Density-matrix bounds for NO²⁺ as its bond stretches, (9e, 8o)

The bond length is set to r = 0.9, 1.07, 1.3, 1.6, 1.8, 2.1 and 2.7 Å. At each point H is the Coulomb Hamiltonian of 9 electrons in the 8 natural orbitals of a ²A₁ CASSCF/def2-SVP solution, with 2 inner orbitals (2 a₁) kept full. The orbitals are instead those of ²B₂ at 1.6, 1.8, 2.1 and 2.7 Å. This finite model is defined by its integrals in double precision, and its lower bounds say nothing about the continuum.

Orbitals at 1.07 Å (C2v labels; main atomic weights):
1 (a₁): mainly s (σ); O 2s 69%, N 2p 17%
2 (a₁): σ; O 2p 60%, N 2s 24%
3 (b₁), 4 (b₂): π; O 2p 56%, N 2p 41%
5 (a₁): σ on N; N 2s 45%, N 2p 44%
6 (b₁), 7 (b₂): π*; N 2p 56%, O 2p 41%
8 (a₁): σ*; N 2p 31%, O 2p 27%, N 2s 19%

E(r) is H's lowest doublet eigenvalue, in millihartree (mEh) from −127.720 hartree. The correlation energy will mean its depth below Φ, the high-spin determinant of these orbitals with most weight in that state. How do the lower bounds hold up along this path, and what do they prove about its shape?

Energy bounds are rounded outwards (lower ones down, upper ones up). The gaps and percentages that follow come from the printed numbers.

⟨H⟩ is linear in the one- and two-electron density matrices (the moments), so its minimum under conditions that every state obeys is a lower bound, here certified in interval arithmetic. The minimizing moments are called the optimum. With annihilators a, occupations n = a†a and their total N, ⟨B†B⟩ ≥ 0 for any linear combination B of monomials aa (D), a†a† (Q) or a†a (G). For aaa (T1) or a†aa (T2), the three-electron terms cancel in ⟨B†B + BB†⟩ ≥ 0. With S_z = S = 1/2, the sum rules are ⟨X(N↑ − 5)⟩ = ⟨X(N↓ − 4)⟩ = ⟨XS₊⟩ = 0 for X = 1 or a†a.

Full CI gives the trial state Ψ, which is numerically exact, so the gaps below are the lower bounds' own slack.
r | state | natural occupations | weight of Φ | correlation energy | E ≤
0.9 Å | ²A₁ | 1.99 1.98 1.95 1.95 1.00 0.06 0.06 0.01 | 0.93 | 161 | −76.621
1.07 Å | ²A₁ | 1.99 1.96 1.90 1.90 1.02 0.11 0.11 0.02 | 0.87 | 234 | −234.10
1.3 Å | ²A₁ | 1.99 1.92 1.80 1.80 1.03 0.21 0.21 0.05 | 0.76 | 337 | −178.68
1.6 Å | ²B₂ | 2.00 1.95 1.83 1.55 0.98 0.45 0.17 0.08 | 0.64 | 318 | −115.10
1.8 Å | ²B₂ | 2.00 1.95 1.64 1.28 1.00 0.72 0.36 0.05 | 0.42 | 407 | −119.37
2.1 Å | ²B₂ | 2.00 1.96 1.35 1.10 1.00 0.90 0.65 0.04 | 0.24 | 543 | −150.089
2.7 Å | ²B₂ | 2.00 1.96 1.10 1.02 1.00 0.98 0.90 0.04 | 0.15 | 709 | −200.016
At 1.8 Å, 2.1 Å and 2.7 Å, Φ is a poor reference. It may lie well above the Hartree–Fock determinant, which would make the relative gaps there look smaller.

Lower bounds, with each gap as a share of the correlation energy:
r | DQ | DQG | DQG+T1 | DQG+T1+T2
0.9 Å | −1074 (619%) | −91.93 (9.5%) | −84.00 (4.6%) | −77.450 (0.51%)
1.07 Å | −1745 (646%) | −261.9 (12%) | −248.26 (6.1%) | −236.27 (0.93%)
1.3 Å | −2419 (665%) | −230.5 (15%) | −208.1 (8.7%) | −184.41 (1.7%)
1.6 Å | −3029 (916%) | −173.2 (18%) | −149.6 (11%) | −122.54 (2.3%)
1.8 Å | −3350 (794%) | −161.3 (10%) | −143.9 (6.0%) | −124.21 (1.2%)
2.1 Å | −3705 (655%) | −175.7 (4.7%) | −164.25 (2.6%) | −151.502 (0.26%)
2.7 Å | −4165 (559%) | −214.04 (2.0%) | −207.75 (1.1%) | −200.087 (0.010%)
mean seconds | 0.3 | 0.4 | 0.8 | 6.6

Next is the DQG optimum, uncertified. An eigenvalue is the least value of a condition's mean square over B with coefficients of norm 1 (– if above −10⁻⁵). At 1.3 Å, 1.6 Å, 1.8 Å, 2.1 Å and 2.7 Å another doublet is so close that the optimum may resemble a mixture of states.
r | DQG gap | largest difference from Ψ's occupations | T1 eigenvalue | T2 eigenvalue | gap closed by T1
0.9 Å | 15.309 | 0.015 | −0.0080 | −0.012 | 52%
1.07 Å | 27.8 | 0.040 | −0.015 | −0.023 | 49%
1.3 Å | 51.82 | 0.27 | −0.034 | −0.043 | 43%
1.6 Å | 58.1 | 0.31 | −0.043 | −0.055 | 41%
1.8 Å | 41.93 | 0.38 | −0.041 | −0.062 | 41%
2.1 Å | 25.611 | 0.40 | −0.044 | −0.075 | 45%
2.7 Å | 14.024 | 0.21 | −0.052 | −0.10 | 45%

At 1.07 Å, Ψ has the leading weights |22221000⟩ 0.867, |22111110⟩ 0.022, |22021200⟩ 0.020 (digits are occupations of that point's natural orbitals, in order). The DQG optimum violates T1, for example on orbitals 2 [σ], 5 [σ on N] and 6 [π*]. Take B₁ = a₆↓a₅↓a₂↑ and B₂ = a₆↓a₅↓a₅↑ (braces are anticommutators).
rounded mean of | Ψ | DQG
{B₁†, B₁} = n₂↑n₅↓n₆↓ + (1−n₂↑)(1−n₅↓)(1−n₆↓) = 1 − n₂↑ − n₅↓ − n₆↓ + n₂↑n₅↓ + n₂↑n₆↓ + n₅↓n₆↓ | 0.008 | 0.008
{B₂†, B₂} = n₅↑n₅↓n₆↓ + (1−n₅↑)(1−n₅↓)(1−n₆↓) | 0.005 | 0.000
{B₁†, B₂} = [n₅↓n₆↓ − (1−n₅↓)(1−n₆↓)]a†₂↑a₅↑ = −(1 − n₅↓ − n₆↓)a†₂↑a₅↑ | −0.001 | −0.008
In the last column B₂ has a mean square of about zero, which by Cauchy–Schwarz leaves no room for such a cross term. For B = B₁ + B₂, ⟨B†B + BB†⟩ = 0.008 + 0.000 − 2×0.008 = −0.008, against 0.011 in Ψ. Alone, this 2×2 block gains next to nothing.

That optimum also violates T2, for example on orbitals 3, 4 [π], 5 [σ on N] and 6, 7 [π*]. Take B₁ = a†₅↑a₇↓a₆↓ and B₂ = a†₅↑a₄↓a₃↓.
rounded mean of | Ψ | DQG
{B₁†, B₁} = (1−n₅↑)n₆↓n₇↓ + n₅↑(1−n₆↓)(1−n₇↓) = n₅↑ − n₅↑n₆↓ − n₅↑n₇↓ + n₆↓n₇↓ | 0.897 | 0.909
{B₂†, B₂} = n₃↓n₄↓(1−n₅↑) + (1−n₃↓)(1−n₄↓)n₅↑ | 0.009 | −0.002
{B₁†, B₂} = [(1−n₅↑) + n₅↑]a†₆↓a†₇↓a₄↓a₃↓ = a†₆↓a†₇↓a₄↓a₃↓ | −0.047 | −0.061
The last column's −0.002 for B₂ is already impossible, and the cross term makes it worse. For B = B₁ + 9B₂, ⟨B†B + BB†⟩ = 0.909 − 81×0.002 − 18×0.061 = −0.351, against 0.780 in Ψ. Alone, this 2×2 block gains next to nothing.

At 1.6 Å, where the DQG gap is largest in mEh, Ψ has the leading weights |22221000⟩ 0.637, |22201200⟩ 0.124, |22211100⟩ 0.086. The DQG optimum violates T2, for example on orbitals 2 [N 2sσ], 3 [σ] and 7 [σ*]. Take B₁ = a†₂↓a₇↑a₂↑ and B₂ = a†₂↓a₃↑a₂↑.
rounded mean of | Ψ | DQG
{B₁†, B₁} = n₂↑(1−n₂↓)n₇↑ + (1−n₂↑)n₂↓(1−n₇↑) = n₂↓ − n₂↑n₂↓ + n₂↑n₇↑ − n₂↓n₇↑ | 0.006 | 0.018
{B₂†, B₂} = n₂↑(1−n₂↓)n₃↑ + (1−n₂↑)n₂↓(1−n₃↑) | 0.001 | 0.003
{B₁†, B₂} = [n₂↑(1−n₂↓) − (1−n₂↑)n₂↓]a†₇↑a₃↑ = (n₂↑ − n₂↓)a†₇↑a₃↑ | 0.000 | 0.022
In the last column the cross term's size exceeds the Cauchy–Schwarz limit √(0.018×0.003) = 0.007. For B = B₁ − B₂, ⟨B†B + BB†⟩ = 0.018 + 0.003 − 2×0.022 = −0.023, against 0.007 in Ψ. Alone, this 2×2 block gives E ≥ −172.7, closing 0.9% of the gap.

That optimum also violates T1, for example on orbitals 5 [O 2pπ] and 8 [N 2pπ]. For B = a₈↑a₅↓a₅↑, {B†, B} = n₅↑n₅↓n₈↑ + (1−n₅↑)(1−n₅↓)(1−n₈↑) = 1 − n₅↑ − n₅↓ − n₈↑ + n₅↑n₅↓ + n₅↑n₈↑ + n₅↓n₈↑ has the mean 0.005 in Ψ, but −0.022 in that optimum. Alone, this inequality gains next to nothing.

At 2.7 Å, Ψ has the leading weights |22111110⟩ 0.159, |22221000⟩ 0.146, |22201200⟩ 0.138. The DQG optimum violates T1, for example on orbitals 3 [σ], 4 [π], 6 [π*] and 7 [σ*]. Take B₁ = a₇↓a₇↑a₆↑ and B₂ = a₇↓a₄↑a₃↑.
rounded mean of | Ψ | DQG
{B₁†, B₁} = n₆↑n₇↑n₇↓ + (1−n₆↑)(1−n₇↑)(1−n₇↓) = 1 − n₆↑ − n₇↑ − n₇↓ + n₆↑n₇↑ + n₆↑n₇↓ + n₇↑n₇↓ | 0.331 | 0.426
{B₂†, B₂} = n₃↑n₄↑n₇↓ + (1−n₃↑)(1−n₄↑)(1−n₇↓) | 0.054 | 0.016
{B₁†, B₂} = [n₇↓ + (1−n₇↓)]a†₆↑a†₇↑a₄↑a₃↑ = a†₆↑a†₇↑a₄↑a₃↑ | 0.110 | 0.130
In the last column the cross term's size exceeds the Cauchy–Schwarz limit √(0.426×0.016) = 0.083. For B = B₁ − 3B₂, ⟨B†B + BB†⟩ = 0.426 + 9×0.016 − 6×0.130 = −0.210, against 0.157 in Ψ. Alone, this 2×2 block gains next to nothing.

One point's lower bound and another's upper bound enclose E(2.7 Å) − E(1.07 Å), which the trial energies put at 34.084.
conditions | at least | at most | width over that
DQG | −214.04 − (−234.10) = 20.06 | −200.016 − (−261.9) = 61.884 | 123%
DQG+T1 | −207.75 − (−234.10) = 26.35 | −200.016 − (−248.26) = 48.244 | 64%
DQG+T1+T2 | −200.087 − (−234.10) = 34.013 | −200.016 − (−236.27) = 36.254 | 6.6%
DQG proves that 1.07 Å is the lowest of these points in this orbital space, whereas DQ cannot rule out 0.9 Å, 1.3 Å, 1.6 Å, 1.8 Å, 2.1 Å or 2.7 Å.